A moment hierarchy for spins 5/2 on a rhombic triacontahedron

All 32 sites have spin s = 5/2. H = Σ J Sᵢ·Sⱼ over 60 bonds:
J = 1 on the path 1–2–…–13, the path 14–15–…–18, the path 19–20–…–23, 1–4, 1–26, 2–9, 2–14, 2–25, 3–8, 4–7, 4–30, 5–29, 6–13, 6–23, 6–31, 8–11, 8–13, 10–14, 10–16, 10–18, 12–18, 12–23, 12–24, 15–19, 15–25, 15–27, 17–19, 17–21, 17–24, 20–27, 20–28, 20–32, 22–24, 22–31, 22–32, 25–26, 26–27, 26–28, 26–30, 28–29, 29–30, 29–31, 29–32
It has 8.0×10²⁴ states and 120 site symmetries. Enclose its ground-state energy E₀.

Bounds are rounded outwards (lower ones down, upper ones up). Gaps and percentages come from the printed bounds.

Luttinger–Tisza. As a matrix, J + diag(μ) ⪰ 0 for μ = 3 on {1,3,5,7,9,11,13,14,16,18,19,21,23,24,25,27,28,30,31,32} and 5 on {2,4,6,8,10,12,15,17,20,22,26,29}. Then H + ½Σ μSᵢ² is a sum of squares, and E₀ ≥ −½Σ μ s(s+1) = −½(20×3×8.75 + 12×5×8.75) ≥ −525.00. With s² instead, unentangled states have ⟨H⟩ ≥ −375.00.

Or split H into solvable pieces and their symmetry images, and add up the minima. S(A) sums the spins on the sites A:
  S₂·S(1,3,9,14,25) ≥ −(5/2)×(25/2 + 1) = −33.75 [12 images]
So E₀ ≥ −12×33.75 = −405. Luttinger–Tisza's optimum would make S₂·S(1,3,9,14,25) ≈ −44, below its minimum.

Matrix-product states of spin 20 keeping 10, 30, 100 and 300 multiplets (320 s) certify E₀ ≤ −393.70, −397.21, −398.57 and −398.93. From below, minimize ⟨H⟩ over moments that obey ⟨O†O⟩ ≥ 0 for O in a growing span of operators, and two commutator conditions that any ground state meets. Quadratics are Sᵢ·Sⱼ, Sᵢ×Sⱼ and the symmetric traceless tensors SᵢᵃSⱼᵇ (also with i = j). Gaps are relative to the best trial energy, −398.93:
  the identity and the 32 spins, which is Luttinger–Tisza with the best μ (12 moments, <0.1 s): E₀ ≥ −525.00, gap 32%
  + quadratics on the 60 bonds (104 moments, 0.1 s): E₀ ≥ −404.33, gap 1.4%
  + quadratics on 180 pairs within distance 2 (480 moments, 1 s): E₀ ≥ −399.96, gap 0.26%
  + quadratics on all 496 pairs (1221 moments, 15 s): E₀ ≥ −399.29, gap 0.090%
  + ⟨[H, Sᵢ·Sⱼ×Sₖ]⟩ = 0 (1221 moments, 12 s): no gain at this precision
  + ⟨[O†, [H, O]]⟩ ≥ 0 (1221 moments, 31 s): E₀ ≥ −399.26, gap 0.083%
  + Sᵢ(Sⱼ·Sₖ) and Sᵢ·Sⱼ×Sₖ on connected sites (3567 moments, 100 s): E₀ ≥ −399.05, gap 0.030%
So −12.471 ≤ E₀/32 ≤ −12.466. Entanglement gains at least −375 + 398.93 = 23.93, and the enclosure's width, 0.12, is 0.50% of that.

The quadratics gain 125.71 in reaching −399.29. That bound falls to −408.27 (7% of the gain lost) without Sᵢ·Sⱼ, falls to −482.13 (66% of the gain lost) without Sᵢ×Sⱼ and barely changes without the tensors.

Uncertified mean ⟨Sᵢ·Sⱼ⟩ in the last relaxation (trial state in brackets), for 430 of the 496 pairs:
  distance 1: −6.65 (−6.65) on 60 pairs like 1–2
  distance 2: 6.14 (6.14) on 30 pairs like 1–3, 6.02 (6.02) on 60 pairs like 1–5, 5.91 (5.92) on 30 pairs like 2–4
  distance 3: −5.80 (−5.81) on 60 pairs like 1–6, −5.87 (−5.88) on 60 pairs like 1–8
  distance 4: 5.88 (5.89) on 60 pairs like 1–11
  distance 5: −5.71 (−5.72) on 60 pairs like 1–12
  distance 6: 5.83 (5.84) on 10 pairs like 1–24
The pieces' gap of 1.5% arises as the trial state's unrounded correlations give S₂·S(1,3,9,14,25) ≈ −33.24 against −33.75.

With ⟨H⟩ at most the trial energy, quadratics and commutators certify that in any ground state ⟨Sᵢ·Sⱼ⟩, averaged over the 30 pairs like 1–3, is in [6.11, 6.15], out of [−8.75, 6.25]. Likewise 416.3 ≤ S(S+1) ≤ 423.5, so the total spin is 20. As no loop is frustrated, Lieb–Mattis agrees.